Counting the levels of an electron and the charges 3 and −2 under −0.1152 at R = 25

An electron in ℝ³ has H = −½Δ − 3/r_A + 2/r_B in atomic units, with A and B fixed 25 apart. How many states, not counting spin, lie below E = −0.1152?

Intervals for energies are rounded outwards (lower ends down, upper ends up). The percentage comes from the printed numbers.

The united atom, of charge 1, has n < 25/12 there, or 1 + 4 = 5 states. Separate atoms, each shifted by the other charge over R, have 1 + 4 + 9 + 16 = 30 on A under −122/625. The classical phase space holds 38.0. None of this is a proof.

With ξ = (r_A+r_B)/25, η = (r_B−r_A)/25 and axial angular momentum ±m, 2r_Ar_B(H + 0.1152) splits into
X = −∂(ξ²−1)∂ + m²/(ξ²−1) + 36(ξ²−1) − 25ξ and Y = −∂(1−η²)∂ + m²/(1−η²) + 36(1−η²) − 125η.
Its positive prefactor keeps the number of negative directions, so each pair of eigenvalues with αᵢ + βⱼ < 0 is one level under −0.1152, whose united-atom name has l = j+m and n = i+l+1. On Laguerre and Legendre series X and Y are diagonal plus squares. Dropping all squares gives αᵢ ≥ 12(2i+m+1) − m²/4 − 3925/144 and βⱼ ≥ l(l+1) − 125. Keeping the squares among the first N and L coefficients raises these floors, and setting the other coefficients to zero gives ceilings. That brackets the number of levels at each m:
N | L | m=0 | m=1 | m=2 | m=3 | m≥4 | states | time
0 | 0 | 0–53 | 0–41 | 0–31 | 0–21 | 0–28 | 0–295 | 1 ms
2 | 3 | 2–43 | 2–30 | 2–21 | 1–13 | 0–11 | 12–193 | 8 ms
3 | 5 | 5–32 | 4–21 | 2–12 | 1–6 | 0–3 | 19–116 | 9 ms
4 | 7 | 8–24 | 5–14 | 3–7 | 1–3 | 0–1 | 26–74 | 10 ms
5 | 9 | 9–19 | 7–10 | 4–6 | 1 | 0 | 33–53 | 10 ms
6 | 12 | 12 | 7 | 4 | 1 | 0 | 36 | 10 ms

Here are the eigenvalues, each certified to a unit in its last place, and the last β with which each α has a negative sum. All of them grow with m, so the first empty m ends the list.
m = 0: α = −14.1, 9.8, 37.3, 68.0, 101.3, 137.2, …; β = −105.8, −68.3, −33.0, −0.1, 30.1, …. −14.1 pairs up to −0.1 (1sσ to 4fσ); 9.8 pairs up to −33.0 (2sσ to 4dσ); 37.3 pairs up to −68.3 (3sσ, 4pσ); 68.0 pairs up to −68.3 (4sσ, 5pσ); 101.3 pairs up to −105.8 (5sσ).
m = 1: α = −3.2, 22.7, 51.8, 83.9, 118.5, …; β = −86.4, −49.9, −15.8, 15.9, …. −3.2 pairs up to −15.8 (2pπ to 4fπ); 22.7 pairs up to −49.9 (3pπ, 4dπ); 51.8 pairs up to −86.4 (4pπ); 83.9 pairs up to −86.4 (5pπ).
m = 2: α = 7.9, 35.5, 66.2, 99.6, …; β = −66.5, −31.1, 1.8, …. 7.9 pairs up to −31.1 (3dδ, 4fδ); 35.5 pairs up to −66.5 (4dδ); 66.2 pairs up to −66.5 (5dδ).
m = 3: α = 18.9, 48.3, …; β = −46.3, −11.9, …. 18.9 pairs up to −46.3 (4fφ).
m = 4: α = 30.1, …; β = −25.5, …. No sum is negative.
That makes exactly 12 + 2×(7 + 4 + 1) = 36 states.

Compared with the united atom, 20 levels have sunk below −0.1152. The last level in is 5dδ, in [−0.11579, −0.11578], and the first out is 5dπ, in [−0.11117, −0.11116]. Phase space was 5.6% too high.

At R = 12.5, X's last terms become 9(ξ²−1) − 12.5ξ, and Y's 9(1−η²) − 62.5η.
m = 0: α = −7.7, 4.3, 19.7, 37.6, 57.8, …; β = −50.4, −26.8, −5.0, 14.9, …. −7.7 pairs up to −5.0 (1sσ to 3dσ); 4.3 pairs up to −5.0 (2sσ to 4dσ); 19.7 pairs up to −26.8 (3sσ, 4pσ); 37.6 pairs up to −50.4 (4sσ).
m = 1: α = −2.7, 11.2, 27.9, 47.1, …; β = −38.0, −15.2, 5.8, …. −2.7 pairs up to −15.2 (2pπ, 3dπ); 11.2 pairs up to −15.2 (3pπ, 4dπ); 27.9 pairs up to −38.0 (4pπ).
m = 2: α = 2.4, 18.0, 36.0, …; β = −25.0, −3.0, 17.1, …. 2.4 pairs up to −3.0 (3dδ, 4fδ); 18.0 pairs up to −25.0 (4dδ).
m = 3: α = 7.6, 24.6, …; β = −11.5, 9.8, …. 7.6 pairs up to −11.5 (4fφ).
m = 4: α = 12.9, …; β = 2.7, …. No sum is negative.
That makes exactly 9 + 2×(5 + 3 + 1) = 27 states. From R = 25, the list loses 4fπ, 4fσ, 5dδ, 5pπ, 5pσ and 5sσ.

At R = 50, X's last terms become 144(ξ²−1) − 50ξ, and Y's 144(1−η²) − 250η.
m = 0: α = −27.1, 20.8, 72.4, 127.6, 185.8, 247.1, …; β = −218.0, −155.0, −94.9, −37.7, 16.3, 67.0, …. −27.1 pairs up to 16.3 (1sσ to 5gσ); 20.8 pairs up to −37.7 (2sσ to 5fσ); 72.4 pairs up to −94.9 (3sσ to 5dσ); 127.6 pairs up to −155.0 (4sσ, 5pσ); 185.8 pairs up to −218.0 (5sσ).
m = 1: α = −4.2, 45.7, 99.1, 155.9, 215.7, …; β = −185.7, −124.1, −65.5, −9.8, 42.6, …. −4.2 pairs up to −9.8 (2pπ to 5gπ); 45.7 pairs up to −65.5 (3pπ to 5fπ); 99.1 pairs up to −124.1 (4pπ, 5dπ); 155.9 pairs up to −185.7 (5pπ).
m = 2: α = 18.8, 70.5, 125.7, 184.0, …; β = −153.2, −93.0, −35.8, 18.4, …. 18.8 pairs up to −35.8 (3dδ to 5gδ); 70.5 pairs up to −93.0 (4dδ, 5fδ); 125.7 pairs up to −153.2 (5dδ).
m = 3: α = 41.8, 95.4, 152.2, …; β = −120.4, −61.6, −5.8, …. 41.8 pairs up to −61.6 (4fφ, 5gφ); 95.4 pairs up to −120.4 (5fφ).
m = 4: α = 64.9, 120.2, …; β = −87.4, −29.9, …. 64.9 pairs up to −87.4 (5gγ).
m = 5: α = 87.9, …; β = −54.0, …. No sum is negative.
That makes exactly 15 + 2×(10 + 6 + 3 + 1) = 55 states. From R = 25, the list gains 5gγ, 5gφ, 5gδ, 5gπ, 5gσ, 5fφ, 5fδ, 5fπ, 5fσ, 5dπ and 5dσ.